Rydberg blockade on a 26-site patch of the honeycomb lattice, at detuning Δ = 2

26 atoms sit on a triangular grid of spacing 1 (dots are empty):
 .   .   .   1   .   2   .   .   .
   .   .   .   3   4   .   .   .
 5   .   6   7   .   8   9   .  10
  11  12   .  13  14   .  15  16
 .   .  17  18   .  19  20   .   .
   .  21   .  22  23   .  24   .
 .   .  25   .   .   .  26   .   .
A radius of 1.9 blockades 75 pairs. No such pair may be doubly excited. In units of half the Rabi frequency, H = −Σ σˣᵢ − Δk on the allowed configurations, where k counts excited atoms and Δ = 2. Bound the lowest energy E₀.

Bounds, including those on Hψ/ψ, ⟨k⟩ and the cliques' levels, are rounded outwards (lower ones down, upper ones up). Widths come from the printed bounds.

Keeping the blockade only inside the cliques {1,3,4,7}, {2}, {5}, {6,11,12,17}, {8,13,14,19}, {9,15,16,20}, {10}, {18,22,23}, {21,25}, {24,26} enlarges the space, which can only lower the energy. Each clique is then a superatom whose drive grows as √size, with lowest level −(2 + √(4 + 4×4))/2 > −3.237, −(2 + √(4 + 4×3))/2 = −3, −(2 + √(4 + 4×2))/2 > −2.733 and −(2 + √(4 + 4×1))/2 > −2.415, so E₀ ≥ −4×3.237 − 3 − 2×2.733 − 3×2.415 = −28.659.

Off-diagonal elements are ≤ 0, so E₀ ≥ min Hψ/ψ for any ψ > 0 (Barta). The N(k) configurations with k excitations leave at most F(k) atoms free to be excited. Take ψ = 1.11ᵏ. Then Hψ/ψ (last column) is lowest for an excited set that leaves the most free:
k | N | such a set | its free atoms | F | −k/1.11 − 2k − 1.11F ≥
0 | 1 | {} | {1…26} | 26 | −28.86
1 | 26 | {5} | {1,2,3,4,6…10,13…26} | 23 | −28.44
2 | 250 | {1,2} | {5,6,9…26} | 20 | −28.01
3 | 1156 | {1,2,5} | {6,9,10,13…26} | 17 | −27.58
4 | 2820 | {1,2,5,6} | {9,10,14,15,16,18…26} | 14 | −27.15
5 | 3774 | {1,2,5,6,10} | {9,14,18…26} | 11 | −26.72
6 | 2796 | {1,2,5,6,9,10} | {18,19,21…26} | 8 | −26.29
7 | 1136 | {1,2,5,6,9,10,21} | {19,22,23,24,26} | 5 | −25.86
8 | 251 | {1,2,5,6,9,10,18,25} | {19,24,26} | 3 | −26.54
9 | 28 | {1,2,5,6,9,10,18,19,25} | {26} | 1 | −27.22
10 | 1 | {1,2,5,6,9,10,18,19,25,26} | {} | 0 | −29.01
So this ψ gives E₀ ≥ −29.01. From above, ψ = 3.6ᵏ weights the rows by N×12.96ᵏ, mostly k = 6 (1.9%), k = 7 (9.9%), k = 8 (28.3%), k = 9 (40.9%) and k = 10 (18.9%). The unrounded weights give ⟨k⟩ ≥ 8.644, so E₀ ≤ −(2 + 2/3.6)⟨k⟩ ≤ −22.09.

Now let ψ be any function of k. Barta gives E₀ ≥ −26.47 if every ratio r(k) = ψ(k+1)/ψ(k) has F(k)r(k) ≤ 26.47 − 2k − k/r(k−1). Rounding each down:
  r(0) = 26.47/26 → 1.018
  r(1) = (26.47 − 2 − 1/1.018)/23 → 1.021
  r(2) = (26.47 − 4 − 2/1.021)/20 → 1.025
  r(3) = (26.47 − 6 − 3/1.025)/17 → 1.031
  r(4) = (26.47 − 8 − 4/1.031)/14 → 1.042
  r(5) = (26.47 − 10 − 5/1.042)/11 → 1.061
  r(6) = (26.47 − 12 − 6/1.061)/8 → 1.101
  r(7) = (26.47 − 14 − 7/1.101)/5 → 1.222
  r(8) = (26.47 − 16 − 8/1.222)/3 → 1.307
  r(9) = (26.47 − 18 − 9/1.307)/1 → 1.584
and finally 26.47 − 20 − 10/1.584 ≈ 0.16 ≥ 0. This is a tridiagonal eigenproblem with squared off-diagonals (k+1)F(k) = 26, 46, 60, 68, 70, 66, 56, 40, 27, 10. Rayleigh's upper bound replaces F(k) by its mean (k+1)N(k+1)/N(k), giving 26, 2²×250/26 ≈ 38.5, 3²×1156/250 ≈ 41.6, 4²×2820/1156 ≈ 39.0, 5²×3774/2820 ≈ 33.5, 6²×2796/3774 ≈ 26.7, 7²×1136/2796 ≈ 19.9, 8²×251/1136 ≈ 14.1, 9²×28/251 ≈ 9.04, 10²×1/28 ≈ 3.57.

Or each excited atom brings its own factor:
atoms | neighbours | factor | true occupation ≈
5, 10 | 5: {11,12} | 1.67 | 0.84
1, 2 | 1: {3,4,7} | 1.88 | 0.85
25, 26 | 25: {17,21,22} | 1.56 | 0.84
11, 16 | 11: {5,6,12,17} | 0.68 | 0.003
21, 24 | 21: {12,17,18,25} | 1.02 | 0.004
6, 9 | 6: {3,7,11,12,13,17} | 1.65 | 0.84
22, 23 | 22: {13,17,18,19,23,25} | 0.85 | 0.001
3, 4 | 3: {1,2,4,6,7,8,13} | 0.21 | 0.0001
12, 15 | 12: {5,6,7,11,17,18,21} | 0.55 | 0.0002
7, 8 | 7: {1,3,4,6,12,13,14,18} | 0.44 | 0.0002
17, 20 | 17: {6,11,12,13,18,21,22,25} | 0.3 | 0.0002
18, 19 | 18: {7,12,13,14,17,21,22,23} | 1.46 | 0.84
13, 14 | 13: {3,6,7,8,14,17,18,19,22} | 0.8 | 0.0003
Of the 12,239 configurations, none is worse than the first of these three:
  {1,2} excited, {5,6,9…26} free: −4 − 2/1.88 − 2×1.67 − 2×1.65 − 2×0.68 − 2×0.55 − 2×0.8 − 2×0.3 − 2×1.46 − 2×1.02 − 2×0.85 − 2×1.56 ≥ −26.144
  none excited, all free: −2×1.88 − 2×0.21 − 2×1.67 − 2×1.65 − 2×0.44 − 2×0.68 − 2×0.55 − 2×0.8 − 2×0.3 − 2×1.46 − 2×1.02 − 2×0.85 − 2×1.56 ≥ −26.140
  {1,2,9,10,12,13,23,24,25} excited, none free: −18 − 2/1.88 − 1/1.65 − 1/1.67 − 1/0.55 − 1/0.8 − 1/0.85 − 1/1.02 − 1/1.56 ≥ −26.135
So E₀ ≥ −26.144, against −29.01 with one factor.

Barta's and Rayleigh's bounds, each optimized separately, with parameters counted after symmetry and widths relative to the 4.1854 that driving provably gains below −20:
  ψ(k), from the two tridiagonal eigenvalues (10 parameters): [−26.4620, −22.1729], 102%
  a factor per excited atom (13 parameters, 0.1 s): [−26.1286, −24.1822], 47%
  × a function of k (22 parameters, 0.2 s): [−25.1383, −24.1827], 23%
  × a factor per free atom (33 parameters, 1 s): [−24.2671, −24.1852], 2.0%
  × pair factors at distance 2 in the blockade graph (89 parameters, 17 s): [−24.2103, −24.1852], 0.60%
  eigenvector (all 12,239 configurations): [−24.1855, −24.1854]

Eigenvectors also give E₀ ≥ −22.1057 at Δ = 1.75 and −26.3305 at 2.25. By concavity in Δ, the ground state's ⟨k⟩ lies between 4(24.1854 − 22.1057) = 8.3188 and 4(26.3305 − 24.1854) = 8.5804.